The order of 2 forms of AlH₂N, by two-sided energy bounds

A. H₂NAl is planar (yz), with N–Al in that order along the twofold axis z. It has N–H = 1.02 Å, N–Al = 1.81 Å and ∠HNAl = 126°. Its state is the lowest ¹A₁ in C₂v, from 5a₁² 2b₂² 6a₁² 2b₁² 7a₁².
B. HAlNH is linear, in the order H–Al–N–H′ along z. It has Al–H = 1.56 Å, Al–N = 1.62 Å and N–H′ = 1.00 Å. Its state is the lowest ¹A₁ in C₂v, from 5σ² 6σ² 7σ² 2π⁴.

At each geometry Ĥ is the Coulomb Hamiltonian of 10 electrons (12 more are frozen) in 10 orbitals: the highest occupied orbitals of restricted Hartree–Fock in cc-pVTZ, and the virtual combinations that complete the STO-3G space by largest overlap. Its rounded integrals define a finite-basis problem, not the continuum one. Bound the energy differences, in mEh, from k Lanczos steps on each Hartree–Fock (HF) determinant. Bounds are rounded outwards. Widths are taken from the printed bounds; other table entries, intermediate steps and diagnostics use unrounded values.

As exceptions, Ritz differences, bounds on differences and percentages based on them come from bounds that are already rounded. The percentage after “at least” is rounded down.

Count each spectrum from its own HF energy (−297.576 Eh for A), so that the first Lanczos element is a₁ = 0. Later diagonal elements are a_k, and off-diagonal ones b_k. β is the second level rounded down, proved by an untimed Cholesky factorization of the whole matrix with its lowest state lifted. Percentages are the largest uncertified weights of excitations.
form | HF energy | states | second level | β | largest part of b₁² | b₁ | a₂ | b₂
A | 0 | 5072 | 87% 2b₁ → 3b₁ | 335 | 13% 2b₂² → 4b₂² | 357.14 | 2004.85 | 783.26
B | 81.16311 | 5180 | 91% 2π → 3π | 245 | 16% 2π² → 3π² | 370.62 | 1914.76 | 897.65

The lowest Ritz value U is an upper bound, and Temple's U − σ²/(β − U) a lower one. Lehmann's, the best from the same moments, is the lowest level after adding the diagonal element that makes β an eigenvalue. Take k = 2. For A, U = 2004.85/2 − √(2004.85²/4 + 357.14²) ≈ −61.72, with the residual σ = 783.26×61.72/√(357.14² + 61.72²) = 133.38, so Temple gives −61.72 − 133.38²/396.72 ≈ −106.6. Lehmann's extra element is 335 + 783.26²/(2004.85 − 335 + 357.14²/335) = 634.2, which gives −100.5. For B, U = 1914.76/2 − √(1914.76²/4 + 370.62²) ≈ −69.23, with the residual σ = 897.65×69.23/√(370.62² + 69.23²) = 164.83, so Temple gives −69.23 − 164.83²/314.23 > −155.8. Lehmann's extra element is 245 + 897.65²/(1914.76 − 245 + 370.62²/245) = 606.3, which gives −140.7.

To enclose the difference between B and A (uncertified, 68.63), start from that of the HF energies, add a bound on the first one's correlation energy, and subtract the opposite bound on the second's. The correlation energies shown use Lehmann's bound:
k | ms | correlation, A | correlation, B | Ritz difference (no bound) | Temple | Lehmann | width/difference
1 | 59 | [−380.8, 0] | [−560.7, 0] | 81.2 | [−479.6, 462.0] | [−479.6, 462.0] | 14
2 | 110 | [−100.5, −61.7] | [−140.7, −69.2] | 73.7 | [−13.0, 118.6] | [2.1, 112.5] | 1.6
3 | 170 | [−79.0, −68.3] | [−99.9, −78.9] | 70.56 | [38.6, 86.8] | [49.5, 81.3] | 0.46
4 | 230 | [−74.7, −70.6] | [−90.2, −82.2] | 69.56 | [55.0, 77.4] | [61.5, 73.7] | 0.18
6 | 340 | [−72.48, −71.79] | [−85.5, −84.0] | 68.95 | [65.95, 70.53] | [67.45, 69.65] | 0.032
8 | 460 | [−72.14, −72.00] | [−84.80, −84.44] | 68.72 | [67.70, 69.03] | [68.36, 68.87] | 0.0074
10 | 580 | [−72.077, −72.046] | [−84.67, −84.55] | 68.66 | [68.299, 68.751] | [68.539, 68.691] | 0.0022

Against the uncertified −72.07 and −84.60, the printed upper bounds at k = 4 are off by 1.47 and 2.4, which cancel to 0.93 in their difference. In the enclosure they add, along with Lehmann's 2.63 and 5.6, to 12.1 before its own rounding. The first row to prove that B lies above A is k = 2. Correlation within this space lowers the difference by at least 15%.

form | largest weights (uncertified) | correlation, k = 10 | above A | kJ/mol | CCSD(T), kJ/mol
A | 95% RHF | [−72.077, −72.046] | 0 | 0 | 0
B | 94% RHF and 1.7% 2π² → 3π² | [−84.67, −84.55] | [68.539, 68.691] | [179.94, 180.35] | 181.3

No other symmetry of the same spin in this space falls below these bounds. The last column, uncertified, correlates the valence electrons in all of cc-pVTZ. It agrees to 1% for B.